Ground-state bootstrap of a Fermi–Pasta–Ulam–Tsingou chain with fixed ends

On the whole of ℝ³, with ħ = 1, H = ½(p_x² + p_y² + p_z²) + V and
  V = −0.5[x² + (y − x)² + (z − y)² + z²] + 0.25[x³ + (y − x)³ + (z − y)³ − z³] + 0.25[x⁴ + (y − x)⁴ + (z − y)⁴ + z⁴] + y².
Bound the ground energy E₀ on both sides.

Bounds, including derived ones, are rounded outwards (lower ones down, upper ones up). Widths, growth factors and percentages come from the printed numbers.

Expanded, V = 0.5x⁴ − x³y + 1.5x²y² − xy³ + 0.5y⁴ − y³z + 1.5y²z² − yz³ + 0.5z⁴ + 0.75x²y − 0.75xy² + 0.75y²z − 0.75yz² − x² + xy + yz − z². The ground state is invariant under (x, y, z) → (−z, −y, −x). The partial derivatives of V are
  V_x = 2x³ − 3x²y + 3xy² − y³ + 1.5xy − 0.75y² − 2x + y
  V_y = −x³ + 3x²y − 3xy² + 2y³ − 3y²z + 3yz² − z³ + 0.75x² − 1.5xy + 1.5yz − 0.75z² + x + z
  V_z = −y³ + 3y²z − 3yz² + 2z³ + 0.75y² − 1.5yz + y − 2z
Stationarity, ⟨[H, O]⟩ = 0, gives
  O = xp_x: ⟨p_x²⟩ = 2⟨x⁴⟩ − 3⟨x³y⟩ + 3⟨x²y²⟩ − ⟨xy³⟩ + 1.5⟨x²y⟩ − 0.75⟨xy²⟩ − 2⟨x²⟩ + ⟨xy⟩
  O = yp_y: ⟨p_y²⟩ = −⟨x³y⟩ + 3⟨x²y²⟩ − 3⟨xy³⟩ + 2⟨y⁴⟩ − 3⟨y³z⟩ + 3⟨y²z²⟩ − ⟨yz³⟩ + 0.75⟨x²y⟩ − 1.5⟨xy²⟩ + 1.5⟨y²z⟩ − 0.75⟨yz²⟩ + ⟨xy⟩ + ⟨yz⟩
  O = p_x: 2⟨x³⟩ − 3⟨x²y⟩ + 3⟨xy²⟩ − ⟨y³⟩ + 1.5⟨xy⟩ − 0.75⟨y²⟩ − 2⟨x⟩ + ⟨y⟩ = 0
  O = xp_y − yp_x: −⟨x⁴⟩ + ⟨x³y⟩ − ⟨xy³⟩ − 3⟨xy²z⟩ + 3⟨xyz²⟩ − ⟨xz³⟩ + ⟨y⁴⟩ + 0.75⟨x³⟩ − 1.5⟨x²y⟩ − 1.5⟨xy²⟩ + 1.5⟨xyz⟩ − 0.75⟨xz²⟩ + 0.75⟨y³⟩ + ⟨x²⟩ + 2⟨xy⟩ + ⟨xz⟩ − ⟨y²⟩ = 0
  O = yp_z − zp_y: ⟨x³z⟩ − 3⟨x²yz⟩ + 3⟨xy²z⟩ − ⟨y⁴⟩ + ⟨y³z⟩ − ⟨yz³⟩ + ⟨z⁴⟩ − 0.75⟨x²z⟩ + 1.5⟨xyz⟩ + 0.75⟨y³⟩ − 1.5⟨y²z⟩ − 1.5⟨yz²⟩ + 0.75⟨z³⟩ − ⟨xz⟩ + ⟨y²⟩ − 2⟨yz⟩ − ⟨z²⟩ = 0
So E₀ = ⟨ε⟩, with ε = 1.5x⁴ − 3x³y + 4.5x²y² − 3xy³ + 1.5y⁴ − 3y³z + 4.5y²z² − 3yz³ + 1.5z⁴ + 1.875x²y − 1.875xy² + 1.875y²z − 1.875yz² − 2x² + 2xy + 2yz − 2z².

Every state has ⟨O†O⟩ ≥ 0, and the ground state also has ⟨O†[H, O]⟩ ≥ 0, as O cannot lower its energy. For O = ∂_x + W, with a polynomial W, these are ⟨P⟩ ≥ 0 and ⟨N⟩ ≥ 0, where
  P = xV_x + W² − W_x, N = ½V_xx − 2WV_x + 0.5|∇W|², and likewise in the other variables.

From below:
  O = ∂_x − 0.1 + 0.5x − 0.1y + 0.2x² − 0.1y² + 0.1yz − 0.1z²: P₁ = 2.04x⁴ − 3x³y + 2.96x²y² + 0.04x²yz − 0.04x²z² − xy³ + 0.01y⁴ − 0.02y³z + 0.03y²z² − 0.02yz³ + 0.01z⁴ + 0.2x³ + 1.46x²y − 0.85xy² + 0.1xyz − 0.1xz² + 0.02y³ − 0.02y²z + 0.02yz² − 1.79x² + 0.9xy + 0.03y² − 0.02yz + 0.02z² − 0.5x + 0.02y − 0.49
  O = ∂_y − 0.1x + 1.5y − 0.1z + 0.4x² − 0.4xy + 0.4yz − 0.4z²: P₂ = 0.16x⁴ − 1.32x³y + 3.16x²y² + 0.32x²yz − 0.32x²z² − 3xy³ − 0.32xy²z + 0.32xyz² + 2y⁴ − 3y³z + 3.16y²z² − 1.32yz³ + 0.16z⁴ − 0.08x³ + 2.03x²y − 0.08x²z − 2.7xy² + 0.08xz² + 2.7y²z − 2.03yz² + 0.08z³ + 0.01x² + 0.7xy + 0.02xz + 2.25y² + 0.7yz + 0.01z² + 0.4x − 0.4z − 1.5
  O = ∂_z + 0.1 − 0.1y + 0.5z + 0.1x² − 0.1xy + 0.1y² − 0.2z²: P₃ = 0.01x⁴ − 0.02x³y + 0.03x²y² − 0.04x²z² − 0.02xy³ + 0.04xyz² + 0.01y⁴ − y³z + 2.96y²z² − 3yz³ + 2.04z⁴ − 0.02x²y + 0.1x²z + 0.02xy² − 0.1xyz − 0.02y³ + 0.85y²z − 1.46yz² − 0.2z³ + 0.02x² − 0.02xy + 0.03y² + 0.9yz − 1.79z² − 0.02y + 0.5z − 0.49
  ε − 0.5P₁ − 0.5P₂ − 0.5P₃ = 0.395x⁴ − 0.83x³y + 1.425x²y² − 0.18x²yz + 0.2x²z² − 0.99xy³ + 0.16xy²z − 0.18xyz² + 0.49y⁴ − 0.99y³z + 1.425y²z² − 0.83yz³ + 0.395z⁴ − 0.06x³ + 0.14x²y − 0.01x²z − 0.11xy² + 0.01xz² + 0.11y²z − 0.14yz² + 0.06z³ − 1.12x² + 1.21xy − 0.01xz − 1.155y² + 1.21yz − 1.12z² + 0.05x − 0.05z + 1.24
This is −0.1 plus a sum of squares, whose exact Gram matrix has size 9.
Hence E₀ ≥ −0.1.

From above:
  O = ∂_x + 2.4x + 0.1y: N₄ = −9.6x⁴ + 14x³y − 13.8x²y² + 4.2xy³ + 0.2y⁴ − 7.2x²y + 3.3xy² + 0.15y³ + 12.6x² − 7.4xy + 1.3y² + 0.75y + 1.885
  O = ∂_y + 0.1x + 3.2y + 0.1z: N₅ = 0.2x⁴ + 5.8x³y + 0.2x³z − 18.6x²y² − 0.6x²yz + 18.8xy³ + 1.2xy²z − 0.6xyz² + 0.2xz³ − 12.8y⁴ + 18.8y³z − 18.6y²z² + 5.8yz³ + 0.2z⁴ − 0.15x³ − 4.5x²y − 0.15x²z + 9.6xy² + 0.15xz² − 9.6y²z + 4.5yz² + 0.15z³ + 1.3x² − 9.4xy − 0.4xz + 3y² − 9.4yz + 1.3z² − 0.75x + 0.75z + 5.13
  O = ∂_z + 0.1y + 2.4z: N₆ = 0.2y⁴ + 4.2y³z − 13.8y²z² + 14yz³ − 9.6z⁴ − 0.15y³ − 3.3y²z + 7.2yz² + 1.3y² − 7.4yz + 12.6z² − 0.75y + 1.885
  −ε − 0.17N₄ − 0.15N₅ − 0.17N₆ − 0.04V_x + 0.04V_z = 0.102x⁴ − 0.25x³y − 0.03x³z + 0.636x²y² + 0.09x²yz − 0.534xy³ − 0.18xy²z + 0.09xyz² − 0.03xz³ + 0.352y⁴ − 0.534y³z + 0.636y²z² − 0.25yz³ + 0.102z⁴ − 0.0575x³ + 0.144x²y + 0.0225x²z − 0.246xy² − 0.0225xz² + 0.246y²z − 0.144yz² + 0.0575z³ − 0.337x² + 0.608xy + 0.06xz − 0.832y² + 0.608yz − 0.337z² + 0.1925x − 0.1925z − 1.4104
This is −2.23 plus a sum of squares, whose exact Gram matrix has size 10.
Hence E₀ ≤ 2.23.

Give weight 1 to x, y and z and weight 2 to each momentum. Both conditions, for all O up to a total weight, and stationarity, for products of two such O, form a semidefinite program in the moments. Its least and greatest ⟨H⟩ bound E₀, and its duals are checked exactly. The width between the bounds is relative to the zero-point energy, E₀ − min V ≈ 2.00.

constraints | free moments | lower | upper | width | seconds
⟨V⟩ with position moments only | 18 | −1.0001 | none | — | 0.02
weight 2, without ⟨O†[H, O]⟩ ≥ 0 | 16 | −0.01 | none | — | 0.03
weight 2 (13 operators) | 24 | −0.01 | 1.79 | 0.90 | 0.05
weight 3 (32 operators) | 68 | 0.979 | 1.22 | 0.12 | 0.3
weight 4 (71 operators) | 135 | 0.99928 | 1.0075 | 0.0041 | 4
weight 5 (140 operators) | 274 | 0.9995327 | 0.999587 | 2.7×10⁻⁵ | 55

Trial states give E₀ ≤ 1.10 (Hartree product) and E₀ ≤ 0.9995354 (24 oscillator states a variable). The bootstrap's upper bound passes the first at weight 4.

With constraints left out at weight 3, each bound's distance from the opposite end of the best interval, [0.9995327, 0.9995354], grows by the factor in brackets:

restriction | lower | upper
momenta appear in no product | 0.959 (×2.0) | 1.67 (×3.0)
no O above weight 2 mixes variables | 0.68 (×16) | 1.52 (×2.4)
⟨O†O⟩ only without momenta | −0.71 (×83) | 1.63 (×2.9)
⟨O†O⟩ only to weight 2 | −0.01 (×49) | 1.76 (×3.4)
no O of weight 3 acts on y | 0.65 (×17) | 1.52 (×2.4)

The same constraints bound other means. The further columns are uncertified.

mean of | certified at weight 3 | a loose optimum at weight 2, without ⟨O†[H, O]⟩ ≥ 0 | Hartree product state
x | [−0.07, 0.23] | 0.027 | 0.18
x² | [0.49, 0.67] | 1.04 | 0.50
y² | [0.280, 0.324] | 0.33 | 0.25
xy | [0.053, 0.114] | 0.081 | 0 within 10⁻⁴
xz | [−0.12, 0.19] | 0.067 | −0.031
x⁴ | [0.70, 0.99] | 1.09 | 0.62
p_x² | [0.52, 0.70] | 0.25 | 0.58

The covariance of x and y is in [0.053, 0.114], so they are correlated. A Gaussian with variances 0.42, 0.26 and 0.42, centred at (0.14, 0, −0.14), gives E₀ ≤ 1.166, above the best upper bound by 8.3% of the zero-point energy. The harmonic approximation min V + ½Σω, with min V ≈ −1 and ω ≈ 0.98, 2, 3.47, gives 2.225, which is provably too high.